Building the Kantorovich potential of four electrons on 7 sites of a square lattice

A finite lattice model has four electrons, at most one per site. The sites are A (0,0), B (1,0), C (2,0), D (0,1), E (1,1), F (0,2), G (1,2):

  A B C
  D E
  F G

The Coulomb pair energy 120/r is rounded to w = 120, 85, 60, 54, 42 at squared distances r² = 1, 2, 4, 5, 8. The mean occupations are ρ = A 0.7, B 0.4, C 0.3, D 0.9, E 0.6, F 0.7, G 0.4. A plan is a mixture of configurations (lists of occupied sites) with these means, and V is the least mean repulsion of any plan. No quantum state with these occupations has less.

The pair energies are
    B   C   D   E   F   G
A 120  60 120  85  60  54
B     120  85 120  54  60
C          54  85  42  54
D             120 120  85
E                  85 120
F                     120

Given any potential u on the sites, call a configuration's repulsion minus its sum of u its net energy. If c is the lowest of the 35 net energies, averaging gives V ≥ c + Σ u_i ρ_i. Start from the potential of ρ less the one unit of charge nearest the site (its own first), rounded: u = A 253, B 258, C 167, D 312, E 301, F 247, G 239. The lowest is ACEF, with c = 417 − 253 − 167 − 301 − 247 = −551, so V ≥ −551 + 1060.3 = 509.3.

If every lowest configuration has at most k electrons in a set S, but ρ(S) > k, raising u on S by δ gains δ(ρ(S) − k), until a fuller configuration ties. Each step scans many sets for an S with a large gain. It lists the configurations that are lowest, then one that ties with them soonest and its present net energy.
1. S = DF has ρ = 1.6 but gets 1 from ACEF. BDEF has 2 there, at 584 − 258 − 312 − 301 − 247 = −534, so δ = 17. Now u = (253, 258, 167, 329, 301, 264, 239), c = −568, V ≥ 519.5.
2. S = AD has ρ = 1.6 but gets 1 from ACEF, BDEF. ACDG has 2 there, at 427 − 253 − 167 − 329 − 239 = −561, so δ = 7. Now u = (260, 258, 167, 336, 301, 264, 239), c = −575, V ≥ 523.7.
3. S = ADF has ρ = 2.3 but gets 2 from ACDG, ACEF, BDEF. ACDF has 3 there, at 456 − 260 − 167 − 336 − 264 = −571, so δ = 4. Now u = (264, 258, 167, 340, 301, 268, 239), c = −583, V ≥ 524.9.
4. S = AB has ρ = 1.1 but gets 1 from ACDF, ACDG, ACEF, ADEF, BDEF. ABDG has 2 there, at 524 − 264 − 258 − 340 − 239 = −577, so δ = 6. Now u = (270, 264, 167, 340, 301, 268, 239), c = −589, V ≥ 525.5.
5. S = FG has ρ = 1.1 but gets 1 from ABDG, ACDF, ACDG, ACEF, ADEF, BDEF. BDFG has 2 there, at 524 − 264 − 340 − 268 − 239 = −587, so δ = 2. Now u = (270, 264, 167, 340, 301, 270, 241), c = −591, V ≥ 525.7.

The lowest configurations can now be mixed into ρ, and such a plan attains the bound:
probability | configuration | repulsion | sum of u
0.3 | ADEF | 120 + 85 + 60 + 120 + 120 + 85 = 590 | 1181
0.2 | ACDG | 60 + 120 + 54 + 54 + 54 + 85 = 427 | 1018
0.2 | BDEF | 85 + 120 + 54 + 120 + 120 + 85 = 584 | 1175
0.1 | ABDG | 120 + 120 + 54 + 85 + 60 + 85 = 524 | 1115
0.1 | ACEF | 60 + 85 + 60 + 85 + 42 + 85 = 417 | 1008
0.1 | BDFG | 85 + 54 + 60 + 120 + 85 + 120 = 524 | 1115
Hence V = 0.3·590 + 0.2·427 + 0.2·584 + 0.1·524 + 0.1·417 + 0.1·524 = 525.7, which is 89.12 below the mean field, Σ_{i<j} w_ij ρ_i ρ_j = 614.82. Relative to that 89.12, the gap was 18% initially, 7.0% after step 1, 0.90% after step 3 and 0.22% after step 4.

A state with this density exceeds V by its mean net energy above c. The next configurations are ABDF (6 above), ABEF (10 above), ABFG (14 above), CDEF (19 above), ADEG (23 above) and BCDF (25 above). So any state with this density, quantum or classical, whose repulsion is at most 526.3 has at least 90% of its probability on the seven lowest ones.